The head of the 1 ← 0 band of ²⁷Al¹⁵N⁺

For the ⁴Σ⁻ state of ²⁷Al¹⁵N⁺, with electron spin ignored, let ρ = r/(2.057 Å) > 0 be the scaled bond length and z = 1 − 1/ρ. At rotational quantum number J, in cm⁻¹,

H_J = 0.4133(−d²/dρ² + J(J + 1)/ρ²) + V, V = 64700z² − 230000z³ + 125000z⁴ + 77000z⁵ + 3300000z⁶.

The constant B = 0.4133 belongs to the reduced mass 9.6405 u. V was fitted to B3LYP/def2-TZVPP energies from 1.89 to 2.41 Å (rms error 0.3 cm⁻¹ about its unrounded minimum) and made to keep a single well outside that range; the rounded numbers define H_J.

Its eigenvalues are E(v, J), v = 0, 1, …. The R branch has lines R(J) = E(1, J + 1) − E(0, J). Find a J at which they stop rising and turn back, and prove it. All claims are about this model, not about experiment.

Bounds, including derived ones, are rounded outwards (lower ones down, upper ones up). Widths come from the rounded bounds, not all of which are printed.

An uncertified grid solution has rotational constants B₀ = 0.40594 and B₁ = 0.39032. With m = J + 1 the lines are then near 298.12 + 0.79626m − 0.01562m², highest at J ≈ 24.49. The centrifugal term −4Dm³, with D = 0.4133²/64700 = 2.64×10⁻⁶, moves this to 23.9, and the grid's own lines peak at J = 23. A proof needs opposite signs for

R(23) − R(22) = E(1, 24) − E(1, 23) − E(0, 23) + E(0, 22),
R(24) − R(23) = E(1, 25) − E(1, 24) − E(0, 24) + E(0, 23).

Upper bounds alone decide neither. Sharp lower bounds up to v = 1 need a rough one on v = 2. Sturm's theorem gives V ≥ 31000(z − 0.009)² − 5 on z < 1. This Kratzer potential has the exact levels 31000·0.991²·(1 − g/n²) − 5, with g = 31000/0.4133 = 75006.0489 and n = v + ½ + √(g + (J + ½)²). Hence E(2, 22) ≥ 741.9 (n = 277.295012), E(2, 23) ≥ 759.8 (n = 277.378698), E(2, 24) ≥ 778.5 (n = 277.465996) and E(2, 25) ≥ 797.9 (n = 277.556901).

At J = 24, the 2 functions ρ^(358.8 + k) exp(−350ρ), k = 0, 1, have Ritz values θ = 403.1, 693.7, rounded up. The residuals (H − θᵢ)φᵢ of the Ritz vectors have the Gram matrix

G ≈ [866.1, −745.8; −745.8, 2657].

The distances to 778.5 are d = 375.5, 84.88. Lehmann's lower bounds are the eigenvalues of the matrix form of Temple's formula,

θᵢδᵢⱼ − Gᵢⱼ/√(dᵢdⱼ) ≈ [400.7, 4.2; 4.2, 662.3],

namely E(0, 24) ≥ 400.6 and E(1, 24) ≥ 662.3.

The table's first two rows take their upper bounds from ρ^358.8 to ρ^359.8, times exp(−350ρ), and each later row adds one power at either end. Widths of enclosures are relative to 2B = 0.8266, the spacing of lines near the band's origin. Bounds that are not printed are kept to 7 decimals. Lehmann's times leave out optimizing the Kratzer potential and the exponents.

lower bounds | width of E(0, 24) | width of E(1, 24) | R(23) − R(22) | R(24) − R(23) | time
Kratzer | 6870% | 15700% | [−187, 187] | [−187, 187] | 200 ms
Lehmann, 2 functions | 302% | 3800% | [−34, 34] | [−34, 34] | 20 ms
Lehmann, 4 functions | 23% | 3250% | [−28, 28] | [−27, 28] | 20 ms
Lehmann, 6 functions | 4.1% | 85% | [−0.8, 0.8] | [−0.8, 0.8] | 30 ms
Lehmann, 8 functions | 0.13% | 9.0% | [−0.06, 0.09] | [−0.10, 0.06] | 30 ms
Lehmann, 10 functions | 0.0030% | 0.63% | [0.012, 0.024] | [−0.024, −0.013] | 40 ms
Lehmann, 12 functions | 0.00031% | 0.013% | [0.01790, 0.01814] | [−0.01842, −0.01821] | 50 ms
Lehmann, 14 functions | 4.8×10⁻⁵% | 0.0035% | [0.017979, 0.018038] | [−0.018352, −0.018294] | 60 ms

Both signs are first decided with 10 functions. The last row gives

J | E(0, J) | E(1, J + 1) | R(J)
22 | [364.2881957, 364.2881961] | [672.183611, 672.183640] | [307.8954149, 307.8954443]
23 | [382.8215172, 382.8215176] | [690.734941, 690.734970] | [307.9134234, 307.9134528]
24 | [402.1474267, 402.1474271] | [710.042528, 710.042556] | [307.8951009, 307.8951293]

So the R branch of ²⁷Al¹⁵N⁺ turns back at J = 23, about 9.79 cm⁻¹ above the band's origin. The rigid estimate 24.49 is 1 line too late, and the corrected one, 23.9, is 1 line too late.

Gaps and ratios use the printed bounds unless stated. Intermediate decimals and uncertified values are each rounded from full precision.